3-state Potts model on the fcc lattice, with J₁, J₂ and J₃

The infinite fcc lattice consists of the integer points (x, y, z) with x + y + z even, with metric R² = x² + y² + z². Each site has one of 3 colours s, and H = Σ J δ(sᵢ, sⱼ), counting each pair once, with couplings labelled by symmetry class.

class | R² | example | pairs per site
1 | 2 | (0,0,0) to (1,1,0) | 6
2 | 4 | (0,0,0) to (2,0,0) | 3
3 | 6 | (0,0,0) to (2,1,1) | 12

Bound the ground-state energy per site, E₀, for (J₁, J₂, J₃) = (4, −2, −1), (4, 1, 1), (8, 5, 1), (4, −2, −3), (5, 4, 1) and (4, −3, 1).

With spatial averages P = ⟨δ(sᵢ, sⱼ)⟩, the energy per site is E = 6J₁P₁ + 3J₂P₂ + 12J₃P₃. An inequality that holds in every state of a small cluster can be averaged over all the cluster's symmetry images. That makes it a linear constraint on these moments in any configuration, periodic or not. Below, a, b, c, … are the values on a cluster's sites, in order, and brackets give the classes of their pairs. Each step adds a constraint that the last optimum violates, and minimizes E again. The steps were picked from a wider search, with the final certificate known.

For (4, −2, −1), E = 24P₁ − 6P₂ − 12P₃. Term by term, E ≥ −18 at the moments (P₁, P₂, P₃) = (0, 1, 1).
On the right triangle a (0,0,0), b (2,0,0), c (0,1,1) [ac in class 1; ab in 2; bc in 3], weights 1, −1, 1 give ⟨Σ N²⟩ = 3 + 2P₁ − 2P₂ − 2P₃ ≥ 1, or L₁ = 1 + P₁ − P₂ − P₃ ≥ 0. Here N is the total weight of the sites of one colour, and 3 integers with a given sum have the least Σ N² when as equal as possible. It was −1 at the last optimum; now linear programming gives E ≥ −12 at (0, 0, 1).
On the triangle a (2,0,0), b (1,1,0), c (0,−1,1) [ab in 1; ac, bc in 3], weights 1, 1, −1 give ⟨Σ N²⟩ = 3 + 2P₁ − 4P₃ ≥ 1, or L₂ = 1 + P₁ − 2P₃ ≥ 0. It was −1; now E ≥ −9 at (0, 1/2, 1/2).
On the regular tetrahedron a (0,0,0), b (1,1,0), c (1,0,1), d (0,1,1) [all pairs in class 1], unit weights give ⟨Σ N²⟩ = 4 + 12P₁ ≥ 4+1+1, or L₃ = −1 + 6P₁ ≥ 0. It was −1; now E ≥ −13/2 at (1/6, 7/12, 7/12).
On the tetrahedron a (0,−1,−1), b (2,0,0), c (1,1,0), d (1,0,1) [bc, bd, cd in 1; ab, ac, ad in 3], weights −1, 1, 1, 1 give ⟨Σ N²⟩ = 4 + 6P₁ − 6P₃ ≥ 1+1, or L₄ = 1 + 3P₁ − 3P₃ ≥ 0. It was −1/4; now E ≥ −6 at (1/6, 2/3, 1/2).
The certificate is E + 6 = 6L₁ + 2L₃ + 2L₄, in which no term is negative. From above, a search of periodic cells suggests colour 1 where 2x + z ≡ 0 mod 4; colour 2 for 3; otherwise colour 3 (4-site cell). Per cell 4 of 24, 8 of 12 and 24 of 48 pairs are alike, which matches the optimum, so E₀ = −6.
Relative to the ordering energy (a uniformly random configuration’s energy minus this one’s), 2 + 6 = 8, the gap went 150%, 75%, 38%, 6.3%, 0, and dropping one constraint reopens it to 25% (L₁), 25% (L₃) or 6.3% (L₄). For general couplings the multipliers are −3J₂ on L₁, J₁ + 2J₃ on L₃ and J₂ − 4J₃ on L₄. Varying J₂ alone, the proof holds for −4 ≤ J₂ ≤ 0. Below −4 the structure is beaten by colour 1 at (0,0,0); colour 2 at (1,0,1); otherwise colour 3, with periods (2,0,0), (0,2,0), (0,0,2) (4-site cell), with moments (1/6, 1, 1/6). Above 0 it is beaten by colour 1 where x − z ≡ 0 mod 3; colour 2 for 1; otherwise colour 3 (3-site cell), with moments (1/6, 1/3, 1/2).

For (4, 1, 1), E = 24P₁ + 3P₂ + 12P₃. With L₁ to L₄, E ≥ 4 at (1/6, 0, 0).
On the sites of L₄, unit weights give ⟨Σ N²⟩ = 4 + 6P₁ + 6P₃ ≥ 4+1+1, or L₅ = −1 + 3P₁ + 3P₃ ≥ 0. It was −1/2; now E ≥ 6 at (1/6, 0, 1/6).
On the tetrahedron a (2,1,−1), b (0,0,0), c (0,2,0), d (2,1,1) [ad, bc in 2; ab, ac, bd, cd in 3], unit weights give ⟨Σ N²⟩ = 4 + 4P₂ + 8P₃ ≥ 4+1+1, or L₆ = −1 + 2P₂ + 4P₃ ≥ 0. It was −1/3; now E ≥ 13/2 at (1/6, 1/6, 1/6).
On a (0,0,0), b (1,1,0), c (2,1,1), d (1,2,1), e (0,0,2) [ab, bc, bd, cd in 1; ae in 2; ac, ad, be, ce, de in 3], unit weights give ⟨Σ N²⟩ = 5 + 8P₁ + 2P₂ + 10P₃ ≥ 4+4+1, or L₇ = −2 + 4P₁ + P₂ + 5P₃ ≥ 0. It was −1/3; now E ≥ 36/5 at (1/6, 0, 4/15).
On a (0,0,0), b (2,0,0), c (1,1,0), d (1,0,1), e (0,1,1) [ac, ad, ae, bc, bd, cd, ce, de in 1; ab in 2; be in 3], unit weights give ⟨Σ N²⟩ = 5 + 16P₁ + 2P₂ + 2P₃ ≥ 4+4+1, or L₈ = −2 + 8P₁ + P₂ + P₃ ≥ 0. It was −2/5; now E ≥ 15/2 at (1/6, 1/2, 1/6).
On a (1,0,−1), b (1,−1,0), c (0,0,0), d (2,0,0), e (1,1,0), f (0,−1,1), g (1,0,1), k (0,1,1) [ab, ac, ad, ae, bc, bd, bf, bg, ce, cf, cg, ck, de, dg, eg, ek, fg, gk in 1; ag, be, cd, fk in 2; af, ak, bk, df, dk, ef in 3], unit weights give ⟨Σ N²⟩ = 8 + 36P₁ + 8P₂ + 12P₃ ≥ 9+9+4, or L₉ = −7 + 18P₁ + 4P₂ + 6P₃ ≥ 0. It was −1; now E ≥ 33/4 at (1/6, 3/4, 1/6).
The certificate is E − 33/4 = (1/2)L₃ + (5/2)L₅ + (3/4)L₉. Take colour 1 at (0,0,0), (0,0,2); colour 2 at (1,1,0), (1,1,2), (0,1,3); otherwise colour 3, with periods (2,2,0), (2,0,2), (0,2,2) (8-site cell). Per cell 8 of 48, 18 of 24 and 16 of 96 pairs are alike, which matches the optimum, so E₀ = 33/4.
Relative to the ordering energy, 13 − 33/4 = 19/4, the gap went 89%, 47%, 37%, 22%, 16%, 0, and dropping one constraint reopens it to 3.2% (L₃), 11% (L₅) or 16% (L₉). In this structure (0,1,1) and its periodic copies can each change at no cost, and no two share a term, so the residual entropy is at least (1/8) ln 2 per site.

For (8, 5, 1), E = 48P₁ + 15P₂ + 12P₃. With L₁ to L₉, E ≥ 33/2 at (5/24, 0, 13/24).
On the square a (1,−1,0), b (0,0,0), c (2,0,0), d (1,1,0) [ab, ac, bd, cd in 1; ad, bc in 2], unit weights give ⟨Σ N²⟩ = 4 + 8P₁ + 4P₂ ≥ 4+1+1, or L₁₀ = −1 + 4P₁ + 2P₂ ≥ 0. It was −1/6; now E ≥ 17 at (1/4, 0, 5/12).
The certificate is E − 17 = 2L₉ + 3L₁₀ + P₂. Take colour 1 where 4x + 3y − 2z ≡ 0, 1, 3, 10 mod 12; colour 2 for 6, 8, 9, 11; otherwise colour 3 (12-site cell). Per cell 18 of 72, 0 of 36 and 60 of 144 pairs are alike, which matches the optimum, so E₀ = 17.
Relative to the ordering energy, 25 − 17 = 8, the gap went 6.3%, 0, and dropping one constraint reopens it to 38% (L₉) or 6.3% (L₁₀). The simpler choice of colour 1 at (0,0,0), (1,0,3); colour 2 at (1,0,1), (1,1,2), (0,1,3); otherwise colour 3, with periods (2,2,0), (2,0,2), (0,2,2) (8-site cell) has moments (7/24, 0, 7/24), so the certificate's nonzero term is L₁₀ = 1/6, and it lies 3·(1/6) = 1/2 above the lower bound.

For (4, −2, −3), E = 24P₁ − 6P₂ − 36P₃. With L₁ to L₁₀, E ≥ −20 at (1/3, 2/3, 2/3).
The certificate is E + 20 = 6L₁ + 12L₂ + 2L₄. Take colour 1 where 2x + z ≡ 0, 1 mod 4; otherwise colour 2 (4-site cell). Per cell 8 of 24, 8 of 12 and 32 of 48 pairs are alike, which matches the optimum, so E₀ = −20.
Relative to the ordering energy, −6 + 20 = 14, dropping one constraint reopens the gap to 14% (L₁), 29% (L₂) or 3.6% (L₄). For general couplings the multipliers are −3J₂ on L₁, −6J₁ − 12J₃ on L₂ and 4J₁ + J₂ + 4J₃ on L₄. Varying J₂ alone, the proof holds for −4 ≤ J₂ ≤ 0. Below −4 the structure is beaten by colour 1 everywhere, with moments (1, 1, 1).

For (5, 4, 1), E = 30P₁ + 12P₂ + 12P₃. With L₁ to L₁₀, E ≥ 73/6 at (11/36, 0, 1/4).
The certificate is E − 73/6 = (1/2)L₆ + (5/3)L₉ + (13/3)P₂. Take colour 1 at (0,0,0), (1,0,3); colour 2 at (1,0,1), (1,1,2), (0,1,3); otherwise colour 3, with periods (2,2,0), (2,0,2), (0,2,2) (8-site cell). Per cell 14 of 48, 0 of 24 and 28 of 96 pairs are alike, and the moments are (7/24, 0, 7/24), so 73/6 ≤ E₀ ≤ 49/4. The gap, (1/2)·(1/6) = 1/12, comes from L₆ = 1/6. The search did not close it.
Relative to the ordering energy, 18 − 49/4 = 23/4, the gap is 1.4%, and dropping one constraint widens it to 5.9% (L₆) or 42% (L₉). The simpler choice of colour 1 where 3x + 5y − z ≡ 0, 4 mod 12; colour 2 for 8, 10; otherwise colour 3 (6-site cell) has moments (2/9, 1/9, 4/9), so the certificate's nonzero terms are L₆ = 1, L₉ = 1/9 and P₂ = 1/9, and it lies (1/2)·1 + (5/3)·(1/9) + (13/3)·(1/9) = 7/6 above the lower bound.

For (4, −3, 1), E = 24P₁ − 9P₂ + 12P₃. With L₁ to L₁₀, E ≥ −3 at (1/6, 1, 1/6).
The certificate is E + 3 = 2L₃ + 4L₅ + 9(1 − P₂). Take colour 1 at (0,0,0); colour 2 at (1,0,1); otherwise colour 3, with periods (2,0,0), (0,2,0), (0,0,2) (4-site cell). Per cell 4 of 24, 12 of 12 and 8 of 48 pairs are alike, which matches the optimum, so E₀ = −3.
Relative to the ordering energy, 9 + 3 = 12, dropping one constraint reopens the gap to 10% (L₅). Dropping just L₃ costs nothing. As P₃ = 1/6 − (1/6)L₃ + (1/3)L₅, any configuration within ε of E₀ has 1/6 − (1/12)ε ≤ P₃ ≤ 1/6 + (1/12)ε.

The searches whose results were kept took 0.9 s.